Raising a lower bound a few operators at a time: 6 electrons in 5 orbitals of acrylic acid with its O4–C3–O5–H9 dihedral at 180°

Acrylic acid (C₃H₄O₂, SMILES C=CC(=O)O, with its heavy atoms numbered from the left), turned about its C3–O5 bond so that the dihedral O4–C3–O5–H9 is 180° (from 0°). Bond lengths in Å: C2–C3 1.48; C3–O5 1.34. We keep 6 electrons in 5 delocalized RHF/6-31G orbitals, named by their main parts, and freeze the other 32. Filled in the mean field: 1 = σ(C3–O5) + sp(O5), 2 = σ(C2–C3) − sp(O5), 3 = σ(C3–O5) − σ(C2–C3) − sp(O5). Empty: 4 = σ*(C3–O5) − σ*(C2–C3), 5 = σ*(C3–O5) + σ*(C2–C3).

Let a_p and b_p remove an up and a down electron from orbital p, and E_pq = a_p†a_q + b_p†b_q. Then H = Σ h_pq E_pq + ½ Σ (pq|rs) (E_pq E_rs − δ_qr E_ps) is defined by these rounded integrals, with h_pq = h_qp and (pq|rs) = (qp|rs) = (rs|pq). Any others are set to zero. That can drop small repulsion integrals, apart from their mean field, which we add to h. With that and the rounding, this H is only a model of the active space. Energies are in millihartree.
h11 = −3949, h22 = −3064, h33 = −3095, h44 = −2458, h55 = −1887, h12 = 143, h13 = −138, h14 = 156, h15 = 149, h23 = −196, h24 = −261, h25 = 88, h34 = 107, h35 = −97, h45 = −251
(11|11) = 778, (11|22) = 469, (11|33) = 585, (11|44) = 632, (11|55) = 446, (22|22) = 570, (22|33) = 450, (22|44) = 510, (22|55) = 528, (33|33) = 625, (33|44) = 510, (33|55) = 391, (44|44) = 625, (44|55) = 507, (55|55) = 582
(12|12) = 81, (13|13) = 72, (14|14) = 120, (15|15) = 33, (23|23) = 138, (24|24) = 59, (25|25) = 86, (34|34) = 67, (35|35) = 44, (45|45) = 86
(11|12) = −78, (11|13) = 70, (11|14) = −77, (11|15) = −57, (11|23) = 84, (11|24) = 94, (11|25) = −25, (11|34) = −38, (11|35) = 34, (11|45) = 108, (22|12) = 51, (22|14) = 22, (22|23) = −69, (22|24) = 22, (22|25) = −17, (22|34) = 31, (22|35) = 15, (22|45) = −47, (33|12) = −71, (33|13) = −15, (33|14) = −62, (33|15) = −46, (33|23) = 121, (33|24) = 24, (33|34) = −77, (33|45) = 64, (44|13) = 69, (44|15) = −28, (44|24) = 74, (44|25) = −32, (44|35) = 27, (44|45) = 39, (55|12) = 54, (55|13) = 33, (55|14) = 45, (55|15) = 16, (55|23) = −101, (55|24) = 16, (55|25) = −40, (55|34) = 59, (55|35) = 40, (55|45) = −29
(12|13) = 23, (12|14) = 65, (12|15) = 21, (12|23) = −83, (12|34) = 39, (12|45) = −56, (13|23) = −27, (13|24) = 23, (13|25) = −17, (13|45) = 23, (14|15) = 42, (14|23) = −48, (14|24) = 16, (14|25) = −41, (14|34) = 54, (14|35) = 31, (14|45) = −30, (15|23) = −29, (15|24) = −17, (15|34) = 30, (23|24) = 17, (23|34) = −69, (23|45) = 68, (24|25) = −44, (24|35) = 30, (24|45) = 30, (25|35) = −53, (25|45) = −31, (34|45) = −35, (35|45) = 28

E₀ is the lowest energy of this finite-basis H for N↑ = 3 up and N↓ = 3 down electrons. Write u_p = a_p†a_p and d_p = b_p†b_p for the occupations. ⟨H⟩ is linear in the moments, the expectation values of normal-ordered products, which make up the reduced density matrices (RDMs). As H is real, we can take the state to be real, so that a product and its adjoint have the same moment. We also average every state over exchanging up and down, so that ⟨d1⟩ = ⟨u1⟩ and so on. Minimizing ⟨H⟩ over all values of the moments that meet a chosen set of necessary conditions is a semidefinite program, and gives a lower bound (the variational 2-RDM method, or bootstrap).

The N-representability conditions that we impose are:
- Sum rules: ⟨(N↑ − 3)X⟩ = ⟨(N↓ − 3)X⟩ = 0, where X is 1, a_p†a_q or b_p†b_q.
- Box bounds: a product of occupations has a moment between 0 and 1, and any other moment is within ±0.5.
- ⟨A†A⟩ ≥ 0 for each single operator A that is a product of one or two creators or annihilators.
- The square O†O has ⟨O†O⟩ ≥ 0 for every real combination O of the operators in a chosen basis, so that their moment matrix ⟨A†B⟩ is positive semidefinite. It has a block for each way of changing N↑ and N↓, up to exchanging them: a†a (with b†b and 1), a†b, aa, ba, a†a†, a†b†, a and a†. Complete blocks give the P (pair), Q (hole pair) and G (particle–hole) conditions.

This H is small enough to diagonalize, so we do that first. To make a trial state, we take the main kets of the exact lowest state, and optimize and round their amplitudes. This trial state, which we don't normalize, gives an upper bound. In its kets, pq creates the singlet pair a_p†b_q† + a_q†b_p†, and pp creates a_p†b_p†.
ψ = 200|11 22 33⟩ − 9|22 33 44⟩ − 7|11 22 44⟩ − 7|11 33 55⟩ − 5|11 23 55⟩ − 5|11 33 44⟩ + 5|13 22 44⟩ − 4|11 22 55⟩ + 4|11 33 45⟩ − 3|11 24 35⟩ + 3|13 22 45⟩ − 3|22 33 45⟩ − 2|12 33 45⟩ − 2|22 33 55⟩ + |12 33 44⟩ + |14 25 33⟩
Its energy is U ≈ −12837.028, and its correlation energy, counted from its first ket, is 28. The orbitals hold 1.99, 1.99, 1.99, 0.01 and 0.01 electrons, each rounded separately. By the gap we mean U minus the lower bound, and by a gain or loss a rise or fall of the lower bound. We also solve with complete blocks beforehand, and use that bound and E₀ to judge our progress and decide when to stop.

We start with the operators that come nearest to annihilating ψ, those whose ⟨A†A⟩ in ψ is under 0.5 times its average over all states with this number and spin:
Block a†a: all but the constant, u1, u2, u3, a4†a1, a4†a2, a4†a3, a5†a1, a5†a2, a5†a3, d1, d2, d3, b4†b1, b4†b2, b4†b3, b5†b1, b5†b2 and b5†b3
Block a†b: all but a4†b1, a4†b2, a4†b3, a5†b1, a5†b2 and a5†b3
Block aa: all but a2a1, a3a1 and a3a2
Block ba: all but b1a1, b2a1, b3a1, b1a2, b2a2, b3a2, b1a3, b2a3 and b3a3
Block a†a†: all but a4†a5†
Block a†b†: all but a4†b4†, a4†b5†, a5†b4† and a5†b5†
Block a: a4, a5
Block a†: a1†, a2†, a3†
The bound is then −14052.

At each step we look for single operators or small groups that would rule out the current minimizer, and shortlist them, mainly by cheap estimates that use ψ. We try each candidate by solving again, and keep the one that raises the bound most per operator. Those that we show or work through are picked afterwards: the winner, and a sample that favours large gains and violations. Choices are made before rounding, and ties or very near ties are broken arbitrarily. Gains, losses and computed bounds follow from the rounded gaps, so a very small gain or loss shows as zero. Moments, matrix entries, weights and other diagnostics are each rounded from unrounded values, so they can disagree in the last digits, or show as zero when small. Numbers are computed in floating point unless they are called proved. Proved bounds are rounded outwards, and the windows between them come from the printed numbers, as do percentages. By the minimizer we mean the optimal moments, taken near their analytic centre if they aren't unique.

In tables, O combines the new operators, and perhaps some already in the basis, so that its square has a negative average at the minimizer.

Steps 1 to 9, showing only what we keep:
step | gap | add | O | ⟨O†O⟩ | in ψ | gain
1 | 1215 | a4†a1 | a4†a1 − 0.8 a2†a5 + 0.8 a3†a5 + 0.8 b2†b4 − 0.8 b2†b5 | −2.2 | 1.0 | 520
2 | 695 | a5†b2 | a1†b4 − a3†b4 + 0.7 a5†b2 | −0.91 | 0.45 | 345
3 | 350 | a4†a3 | a2†a5 − b1†b5 − 0.7 a4†a3 | −0.91 | 0.45 | 178
4 | 172.0 | a5†b5† | a1†b1† + 0.4 a5†b5† | −0.24 | 0.15 | 73.4
5 | 98.6 | a4†b2 | a2†b4 − 0.4 a4†b2 | −0.23 | 0.14 | 64.3
6 | 34.3 | a5†a3 | b3†b5 + 0.9 b1†b4 + 0.2 a5†a3 + 0.1 a4†a1 | −0.019 | 0.032 | 7.7
7 | 26.58 | a5†a2 | b3†b5 + 0.7 a1†a4 + 0.7 b2†b4 − 0.1 a5†a2 + 0.1 a5†a3 | −0.011 | 0.012 | 6.13
8 | 20.45 | a4†b4† | a3†b3† + 0.9 a2†b2† + 0.1 a4†b4† + 0.1 a5†b5† | −0.017 | 0.0049 | 5.22
9 | 15.23 | a4†a2 | b2†b4 − 0.9 b1†b5 + 0.9 b3†b5 + 0.1 a4†a2 − 0.1 a5†a2 + 0.07 a5†a3 | −0.0077 | 0.0084 | 3.86

The dual solution is a certificate: it writes ⟨H⟩ as the bound plus nonnegative terms, such as weighted squares. A term's slack is its value in ψ, so the slacks add up to the gap and show where the bound, or ψ, falls short. In a tight certificate, an operator's square can therefore have a large weight only if the operator nearly annihilates ψ. A certificate's split into squares isn't unique, so squares that we quote in different places can come from different splits.

Step 10. The gap is 11.37. We try 30 candidates, and show 7.
Terms with most slack, taking at most one from each block: the square of b1†b5 + 0.79 b1†b4 + 0.54 b3†b4 − 0.44 a2†a5 + … with weight 744 has 3.5; the square of a2†b3 + 0.91 a1†b2 + 0.89 a2†b1 − 0.85 a5†b4 + … with weight 104 has 1.2.
(a) The minimizer has ⟨a1†b1†b5a4⟩ = −0.044 (−0.015 in ψ; coefficient 168 in ⟨H⟩, counting every term with this moment) and ⟨a1†a2†a5a4⟩ = 0.039 (0.005 in ψ; coefficient −96 in ⟨H⟩). For A = b1†b4, B = b2†b4, C = a5†a1 and D = b5†b2,
⟨A†A⟩ = ⟨u4⟩ − ⟨u1u4⟩ = 0.0047
⟨A†B⟩ = −⟨u4a1†a2⟩ = 0.0019, ⟨B†B⟩ = ⟨u4⟩ − ⟨u2u4⟩ = 0.0043
⟨A†C⟩ = ⟨a1†b1†b5a4⟩ = −0.044, ⟨B†C⟩ = ⟨a1†b2†b4a5⟩ = 0.032, ⟨C†C⟩ = ⟨u1⟩ − ⟨u1u5⟩ = 0.99
⟨A†D⟩ = ⟨a1†a2†a5a4⟩ = 0.039, ⟨B†D⟩ = 0, ⟨C†D⟩ = ⟨a1†b5†b2a5⟩ = 0.00, ⟨D†D⟩ = ⟨u2⟩ − ⟨u2u5⟩ = 0.99
So O = A − 0.7B + 0.07C − 0.04D has ⟨O†O⟩ = −0.0018, against 0.0061 in ψ.
Adding a5†a1 and b5†b2 gains 6.28, and separately they gain 2.73 and 2.58.
(b) The minimizer has ⟨u1d5⟩ = 0.008 (0.004 in ψ) and ⟨a1†b1†b5a4⟩ = −0.044 (−0.015 in ψ; coefficient 168 in ⟨H⟩). For A = a1†b5, B = a2†b5 and C = a4†b1,
⟨A†A⟩ = ⟨u5⟩ − ⟨u1d5⟩ = 0.0009
⟨A†B⟩ = −⟨d5a1†a2⟩ = 0.0004, ⟨B†B⟩ = ⟨u5⟩ − ⟨u2d5⟩ = 0.004
⟨A†C⟩ = −⟨a1†b1†b5a4⟩ = 0.044, ⟨B†C⟩ = −⟨a1†b2†b4a5⟩ = −0.032, ⟨C†C⟩ = ⟨u1⟩ − ⟨u1d4⟩ = 0.99
So O = A − 0.4B − 0.06C has ⟨O†O⟩ = −0.0020, against 0.0022 in ψ.
Adding a4†b1 gains 0.66.
Gains from other candidates: a5†a1, b4†b2 and b5†b2 → 6.96; b5†b2 → 2.58; a4†b3 → 0.07; a4†b5† → 1.69; a4†b5† and a5†b4† → 3.47.
We keep a5†a1 and b5†b2.

Step 11. The gap is 5.09. We try 30 candidates, and show 6.
Terms with most slack: the square of b1†b4 − 0.77 b2†b5 + 0.49 b3†b5 + 0.44 b2†b4 + … with weight 820 has 1.4; the square of a1†b1† − 0.63 a1†b4† − 0.63 a4†b1† + 0.46 a1†b3† + … with weight 133 has 0.6.
The off-diagonal moments that lower the minimizer's energy most, relative to ψ, are ⟨d3a3†a4⟩ = 0.013 (0.000 in ψ; coefficient −308 in ⟨H⟩), ⟨a2†a5⟩ = −0.007 (0.000 in ψ; coefficient 352 in ⟨H⟩) and ⟨d1a1†a4⟩ = 0.008 (0.000 in ψ; coefficient −308 in ⟨H⟩).
The minimizer has ⟨a3†a4⟩ = 0.012 (0.000 in ψ; coefficient 428 in ⟨H⟩) and ⟨u5⟩ = 0.0075 (0.0048 in ψ). For A = a2†a5†, B = a2†a4†, C = a2†a3† and D = a4†a5†,
⟨A†A⟩ = 1 − ⟨u2⟩ − ⟨u5⟩ + ⟨u2u5⟩ = 0.00112
⟨A†B⟩ = −⟨a4†a5⟩ + ⟨u2a4†a5⟩ = 0.001605, ⟨B†B⟩ = 1 − ⟨u2⟩ − ⟨u4⟩ + ⟨u2u4⟩ = 0.00239
⟨A†C⟩ = −⟨a3†a5⟩ + ⟨u2a3†a5⟩ = 0.00003, ⟨B†C⟩ = −⟨a3†a4⟩ + ⟨u2a3†a4⟩ = 0.00004, ⟨C†C⟩ = 1 − ⟨u2⟩ − ⟨u3⟩ + ⟨u2u3⟩ = 0.00112
⟨A†D⟩ = −⟨a2†a4⟩ + ⟨u5a2†a4⟩ = 0.0035, ⟨B†D⟩ = ⟨a2†a5⟩ − ⟨u4a2†a5⟩ = −0.0077, ⟨C†D⟩ = ⟨a2†a3†a5a4⟩ = −0.0245, ⟨D†D⟩ = 1 − ⟨u4⟩ − ⟨u5⟩ + ⟨u4u5⟩ = 0.99
So O = A − 0.7B − 0.4C − 0.02D has ⟨O†O⟩ = −0.00013, against 0.00047 in ψ.
Adding a4†a5† gains 0.05.
Other candidates:
add | O | ⟨O†O⟩ | in ψ | gain
b4†b2 | b3†b5 − 0.5 a1†a5 + 0.5 a2†a4 + 0.06 b4†b2 + 0.05 a5†a3 − 0.03 a5†a2 | −0.00042 | 0.0020 | 0.68
b5†b3 | a3†a5 − 0.5 b1†b5 + 0.5 b2†b4 + 0.06 a4†a2 + 0.05 b5†b3 − 0.03 b5†b2 | −0.00042 | 0.0020 | 0.71
a4†b1 | a1†b4 − 0.9 a2†b5 − 0.1 a4†b1 + 0.07 a5†b2 − 0.04 a4†b2 | −0.0038 | 0.0050 | 0.26
b3a3 | b5a5 + 0.7 b4a4 − 0.4 b5a2 + 0.3 b5a3 + 0.2 b5a4 + 0.07 b3a3 | −0.00039 | 0.0072 | 0.06
a5†b4† | a1†b2† − 0.8 a1†b1† + 0.6 a2†b2† − 0.07 a5†b4† | −0.0030 | 0.0032 | 0.65
We keep b5†b3.

Step 12. The gap is 4.38. We try 30 candidates, and show 5.
The minimizer has ⟨a1†b2†b4a5⟩ = 0.030 (0.010 in ψ; coefficient −68 in ⟨H⟩) and ⟨d1a1†a2⟩ = 0.0002 (−0.0008 in ψ; coefficient −312 in ⟨H⟩). For A = a1†b2†, B = a1†b1†, C = a5†b4† and D = a4†b5†,
⟨A†A⟩ = 1 − ⟨u1⟩ − ⟨u2⟩ + ⟨u1d2⟩ = 0.00158
⟨A†B⟩ = −⟨a1†a2⟩ + ⟨d1a1†a2⟩ = 0.00122, ⟨B†B⟩ = 1 − 2⟨u1⟩ + ⟨u1d1⟩ = 0.0031
⟨A†C⟩ = ⟨a1†b2†b4a5⟩ = 0.0301, ⟨B†C⟩ = ⟨a1†b1†b5a4⟩ = −0.022, ⟨C†C⟩ = 1 − ⟨u4⟩ − ⟨u5⟩ + ⟨u4d5⟩ = 0.99
⟨A†D⟩ = ⟨a1†b2†b5a4⟩ = 0.010, ⟨B†D⟩ = ⟨a1†b1†b5a4⟩ = −0.022, ⟨C†D⟩ = ⟨a4†b5†b4a5⟩ = 0.00, ⟨D†D⟩ = 1 − ⟨u4⟩ − ⟨u5⟩ + ⟨u4d5⟩ = 0.99
So O = A − 0.7B − 0.05C − 0.02D has ⟨O†O⟩ = −0.0013, against 0.0016 in ψ.
Adding a4†b5† and a5†b4† gains 1.15, and separately they gain 0.67 and 0.67.
Other candidates:
add | O | ⟨O†O⟩ | in ψ | gain
a4†b1 | a1†b4 − 0.9 a2†b5 − 0.1 a4†b1 + 0.07 a5†b2 − 0.04 a4†b2 | −0.0033 | 0.0050 | 0.22
a4†b1, a5†b3 | a1†b4 − a2†b5 − 0.1 a4†b1 + 0.1 a5†b2 − 0.05 a5†b3 | −0.0043 | 0.0062 | 0.44
a5†b3 | a2†b5 − 0.8 a1†b4 + 0.5 a3†b4 − 0.07 a5†b2 + 0.05 a5†b3 + 0.04 a4†b2 | −0.0015 | 0.0021 | 0.20
a4†b5† | a2†b1† − 0.8 a1†b1† + 0.7 a2†b2† − 0.06 a4†b5† | −0.0028 | 0.0027 | 0.67
We keep a4†b5†.

Step 13. The gap is 3.71. We try 30 candidates, and show 6.
Slack in each block or other part of the certificate, leaving out any that rounds to zero: a†a 1.90, a†b 0.57, ba 0.14, a†a† 0.21, a†b† 0.89.
The minimizer has ⟨a3†b3†b4a4⟩ = −0.0433 (−0.035 in ψ; coefficient 134 in ⟨H⟩), ⟨a1†b1†b4a4⟩ = −0.0508 (−0.044 in ψ; coefficient 240 in ⟨H⟩), ⟨a2†b2†b4a4⟩ = −0.0302 (−0.025 in ψ; coefficient 118 in ⟨H⟩), ⟨u1d1⟩ = 0.99, ⟨u2d2⟩ = 0.99, ⟨u3d3⟩ = 0.99, ⟨u4d4⟩ = 0.00488, ⟨a1†b1†b2a2⟩ = 0.00, ⟨a1†b1†b3a3⟩ = 0.003 and ⟨a2†b2†b3a3⟩ = 0.00. For O = b4a4 + 0.05 b1a1 + 0.04 b3a3 + 0.03 b2a2,
⟨O†O⟩ = ⟨u4d4⟩ + 0.0025⟨u1d1⟩ + 0.0016⟨u3d3⟩ + 0.0009⟨u2d2⟩ + 0.1⟨a1†b1†b4a4⟩ + 0.08⟨a3†b3†b4a4⟩ + 0.06⟨a2†b2†b4a4⟩ + 0.004⟨a1†b1†b3a3⟩ + 0.003⟨a1†b1†b2a2⟩ + 0.0024⟨a2†b2†b3a3⟩ = 0.00983 (diagonal) − 0.01034 (cross terms) = −0.00051, against 0.0014 in ψ.
Adding b1a1, b2a2 and b3a3 gains 0.28, and separately they gain 0.03, 0.04 and 0.04.
Other candidates:
add | O | ⟨O†O⟩ | in ψ | gain
u2, d1 | (no short one found with round coefficients and a sizeable violation) | – | – | 0.97
a4†b1 | a1†b4 − 0.8 a2†b5 + 0.7 a2†b4 − 0.1 a4†b1 + 0.07 a5†b2 − 0.05 a4†b2 | −0.0021 | 0.0038 | 0.11
a4†b1, a5†b3 | a2†b5 − 0.9 a1†b4 + 0.07 a4†b1 − 0.06 a5†b2 + 0.05 a5†b3 + 0.04 a4†b2 | −0.0039 | 0.0013 | 0.28
a5†b3 | a2†b5 − 0.7 a1†b4 + 0.5 a3†b4 − 0.06 a5†b2 + 0.04 a5†b3 + 0.03 a4†b2 | −0.00079 | 0.0013 | 0.14
a5†b4† | a1†b1† − 0.9 a2†b2† − 0.8 a1†b2† − 0.8 a2†b1† + 0.07 a4†b5† + 0.07 a5†b4† | −0.0034 | 0.0013 | 0.48
We keep u2 and d1. To see why u2 and d1 go together, note that u2|11 22 33⟩ = d1|11 22 33⟩. So this ket of ψ is annihilated by u2 − d1. Its square averages to 0.007 in ψ, against 1.0 for u2 alone. The new certificate has d1 in the square of b1†b4 − 0.67 d1 + 0.67 u2 + 0.64 b1†b5 + …, with weight 282.

Step 14. The gap is 2.741. We try 29 candidates.
Terms with most slack: the square of b1†b4 − 0.59 b2†b5 + 0.5 b3†b4 + 0.48 b2†b4 + … with weight 809 has 0.9; the square of a3†b1† + 0.94 a2†b3† − 0.88 a2†b2† − 0.71 a3†b3† + … with weight 121 has 0.28.
Off the diagonal, the energy is lowered most by ⟨d3a3†a4⟩ = 0.006 (0.000 in ψ; coefficient −308 in ⟨H⟩), ⟨a2†b3†b5a5⟩ = 0.033 (0.025 in ψ; coefficient −212 in ⟨H⟩), ⟨a1†b1†b4a4⟩ = −0.050 (−0.044 in ψ; coefficient 240 in ⟨H⟩) and ⟨a2†b2†b5a5⟩ = −0.043 (−0.035 in ψ; coefficient 172 in ⟨H⟩).
As a check, we then solve for each operator not yet in block a†a, with these gains: the constant → 0.029; u1 → 0.020; u3 → 0.030; d2 → 0.021; d3 → 0.063; b4†b1 → 0.130; b4†b2 → 0.221; b4†b3 → 0.087; b5†b1 → 0.085.
And for each not yet in block a†b: a4†b1 → 0.124; a4†b3 → 0.013; a5†b1 → 0.004; a5†b3 → 0.099.
And for each not yet in block ba: b1a1 → 0.007; b2a1 → 0.003; b3a1 → 0.001; b1a2 → 0.003; b2a2 → 0.020; b3a2 → 0.012; b1a3 → 0.001; b2a3 → 0.012; b3a3 → 0.017.
And for each not yet in block a†a†: a4†a5† → 0.021.
And for each not yet in block a†b†: a5†b4† → 0.276.
The best of these is also the best of our candidates. We keep a5†b4†.

Step 15. The gap is 2.465. We try 28 candidates, and show 5.
Slack by part: a†a 1.35, a†b 0.46, ba 0.10, a†a† 0.18, a†b† 0.38.
add | O | ⟨O†O⟩ | in ψ | gain
b4†b2 | (no short one found with round coefficients and a sizeable violation) | – | – | 0.204
a4†b1 | a1†b4 − 0.8 a2†b5 − 0.07 a4†b1 + 0.06 a5†b2 − 0.03 a4†b2 | −0.0016 | 0.0025 | 0.113
a4†b1, a5†b3 | a1†b4 − 0.8 a2†b5 + 0.8 a3†b5 − 0.1 a4†b1 + 0.1 a5†b2 − 0.07 a5†b3 | −0.0052 | 0.0043 | 0.234
a4†b3 | a3†b4 − 0.7 a1†b4 + 0.4 a2†b4 − 0.4 a3†b5 − 0.03 a5†b2 − 0.02 a4†b3 | −0.00016 | 0.00054 | 0.019
b1a1, b2a2, b3a3 | b4a4 + 0.9 b5a5 + 0.07 b2a2 + 0.07 b3a3 + 0.06 b1a1 | −0.0045 | 0.0029 | 0.182
We keep b4†b2.

Step 16. The gap is 2.261. We try 28 candidates, and show 6.
The minimizer has ⟨a1†b2†b4a5⟩ = 0.023 (0.010 in ψ; coefficient −68 in ⟨H⟩) and ⟨a1†b1†b4a4⟩ = −0.052 (−0.044 in ψ; coefficient 240 in ⟨H⟩). For A = a1†b4, B = a2†b5, C = a4†b1 and D = a5†b2,
⟨A†A⟩ = ⟨u4⟩ − ⟨u1d4⟩ = 0.0037
⟨A†B⟩ = −⟨a1†b5†b4a2⟩ = −0.00042, ⟨B†B⟩ = ⟨u5⟩ − ⟨u2d5⟩ = 0.0039
⟨A†C⟩ = −⟨a1†b1†b4a4⟩ = 0.0520, ⟨B†C⟩ = −⟨a1†b2†b4a5⟩ = −0.023, ⟨C†C⟩ = ⟨u1⟩ − ⟨u1d4⟩ = 0.99
⟨A†D⟩ = −⟨a1†b2†b4a5⟩ = −0.023, ⟨B†D⟩ = −⟨a2†b2†b5a5⟩ = 0.044, ⟨C†D⟩ = −⟨a1†b5†b4a2⟩ = 0.00, ⟨D†D⟩ = ⟨u2⟩ − ⟨u2d5⟩ = 0.99
So O = A − 0.8B − 0.07C + 0.06D has ⟨O†O⟩ = −0.0016, against 0.0028 in ψ.
Adding a4†b1 gains 0.163.
Gains from other candidates: u3 → 0.065; b4†b1 and b4†b3 → 0.162; a4†b1 and a5†b3 → 0.302; a5†b3 → 0.130; b1a1, b2a2 and b3a3 → 0.169.
We keep a4†b1. Note that a1†b4|22 33 44⟩ = −a4†b1|11 22 33⟩. These kets have amplitudes −9 and 200 in ψ, so they cancel in a1†b4 − 0.045 a4†b1. Its square averages to 0.0012 in ψ, against 0.0032 for a1†b4 alone.

Step 17. The gap is 2.098. We try 27 candidates, and show 3.
add | O | ⟨O†O⟩ | in ψ | gain
a5†b3 | a3†b5 + 0.8 a1†b4 − 0.8 a2†b5 + 0.08 a5†b2 − 0.07 a4†b1 − 0.07 a5†b3 | −0.0022 | 0.0015 | 0.139
b1a1, b2a2, b3a3 | b4a4 + b5a5 + 0.1 b2a2 + 0.07 b3a3 + 0.06 b1a1 | −0.0052 | 0.0045 | 0.241
b2a2, b3a3 | b5a5 + 0.7 b4a4 + 0.06 b2a2 + 0.06 b3a3 | −0.0021 | 0.0039 | 0.135
We keep a5†b3.

Step 18. The gap is 1.959. We try 26 candidates, and show 4.
Terms with most slack: the square of b1†b4 + 0.56 b3†b4 − 0.38 b2†b5 + 0.31 b3†b5 + … with weight 949 has 0.42; the square of a2†b2 + 0.9 a1†b1 − 0.83 a2†b3 − 0.55 a4†b5 + … with weight 226 has 0.20.
add | O | ⟨O†O⟩ | in ψ | gain
d3 | (no short one found with round coefficients and a sizeable violation) | – | – | 0.104
a4†b3 | a3†b5 − 0.5 a3†b4 − 0.4 a1†b5 + 0.035 a5†b2 − 0.026 a5†b3 + 0.024 a4†b3 | −0.000043 | 0.00023 | 0.035
b1a1, b2a2, b3a3 | b4a4 + b5a5 + 0.1 b2a2 + 0.07 b3a3 + 0.06 b1a1 | −0.0055 | 0.0045 | 0.262
b2a2, b3a3 | b5a5 + 0.7 b4a4 + 0.07 b2a2 + 0.06 b3a3 | −0.0021 | 0.0042 | 0.135
We keep d3. Note that u2|11 22 33⟩ = d3|11 22 33⟩. So this ket of ψ is annihilated by u2 − d3. Its square averages to 0.006 in ψ, against 1.0 for u2 alone. The new certificate has d3 in the square of b1†b4 + 0.66 b3†b4 − 0.59 a2†a3 + 0.58 u2 − 0.44 d3 + …, with weight 347.

Step 19. The gap is 1.855. We try 25 candidates, and show 4.
add | O | ⟨O†O⟩ | in ψ | gain
a4†b3 | a3†b4 + 0.8 a2†b4 − 0.2 a3†b5 − 0.04 a4†b3 − 0.03 a4†b1 − 0.03 a4†b2 | −0.00023 | 0.00019 | 0.025
a5†b1 | a2†b4 − 0.9 a1†b5 + 0.64 a3†b4 − 0.4 a1†b4 − 0.04 a4†b2 + 0.02 a5†b1 | −0.00011 | 0.00020 | 0.020
b1a1, b2a2, b3a3 | b4a4 + 0.9 b5a5 + 0.1 b2a2 + 0.07 b3a3 + 0.06 b1a1 | −0.0047 | 0.0046 | 0.258
b2a2, b3a3 | b5a5 + 0.8 b4a4 + 0.07 b2a2 + 0.06 b3a3 | −0.0023 | 0.0046 | 0.127
We keep b1a1, b2a2 and b3a3. Note that b4a4|22 33 44⟩ = b1a1|11 22 33⟩. These kets have amplitudes −9 and 200 in ψ, so they cancel in b4a4 + 0.045 b1a1. Its square averages to 0.0031 in ψ, against 0.0051 for b4a4 alone.

With 23 operators added, the bound is −12838.625 and the gap is 1.597. We stop here, because little is left to gain in this way.

Gains from completing one block: a†a → 0.190; a†b → 0.022; aa → 0.000; ba → 0.189; a†a† → 0.019.
Completing every block, which gives all of P, Q and G, would leave a gap of 1.140. Adding the T1 and T2 conditions as well, ⟨O†O + OO†⟩ ≥ 0 for every cubic O, would leave 0.579.

To see which of the first 18 choices still matter, we take each out of the final basis in turn:
operators | gain when added | loss if removed now
a4†a1 | 520 | 5.93
a5†b2 | 345 | 0.285
a4†a3 | 178 | 3.31
a5†b5† | 73.4 | 0.683
a4†b2 | 64.3 | 0.098
a5†a3 | 7.7 | 2.48
a5†a2 | 6.13 | 3.08
a4†b4† | 5.22 | 1.346
a4†a2 | 3.86 | 1.042
a5†a1, b5†b2 | 6.28 | 3.17
b5†b3 | 0.71 | 0.404
a4†b5† | 0.67 | 0.247
u2, d1 | 0.97 | 0.439
a5†b4† | 0.276 | 0.247
b4†b2 | 0.204 | 0.309
a4†b1 | 0.163 | 0.273
a5†b3 | 0.139 | 0.171
d3 | 0.104 | 0.100

Call an orbital full if it holds over 1.5 electrons in ψ, empty if under 0.5, and otherwise half-full. This is what the bound loses when a whole class of operators is taken out of the basis, leaving aside the constant and any linear operators:
takes electrons from | puts them into | operators | loss
full | full | 24 | 2.44
empty | full | 18 | 120.9
full | empty | 13 | 120.2
empty | empty | 12 | 2.14
empty, full | – | 18 | 0.150
empty, empty | – | 5 | 0.282
full, full | – | 3 | 0.258
– | full, full | 12 | 2.21
– | empty, full | 18 | 0.916
– | empty, empty | 4 | 1.56

The sum-of-squares certificate for the conditions that we chose, rounded to rational numbers and verified in exact arithmetic, proves E₀ ≥ −12838.625. These are some of its main squares:
weight | operator | slack
1203 | b1†b4 + 0.49 b3†b4 + 0.38 b1†b5 − 0.24 b2†b5 + … | 0.36
566 | a1†b1† − 0.33 a1†b2† − 0.33 a2†b1† + 0.29 a2†b2† + … | 0.02
478 | b2†b5 − 0.67 b3†b5 − 0.64 b2†b4 + 0.51 b3†b4 + … | 0.16
424 | a3†b3† + 0.42 a2†b2† − 0.36 a1†b3† − 0.36 a3†b1† + … | 0.04
256 | b3†b4 + 0.83 b2†b4 − 0.45 a2†a5 − 0.18 b1†b5 + … | 0.07
182 | a4†a5 − 0.88 u2 + 0.85 a2†a3 − 0.76 u5 + … | 0.19
Since b1†b4 puts an electron into the nearly full σ(C3–O5) + sp(O5), it nearly annihilates ψ, and its square averages to only 0.0033 there.

With the trial state, we have proved −12838.625 ≤ E₀ ≤ −12837.027, a window of 1.598, or 5.7% of ψ's correlation energy. Our earlier diagonalization gave E₀ ≈ −12837.606, so the lower bound is off by 1.019 and the upper by 0.579.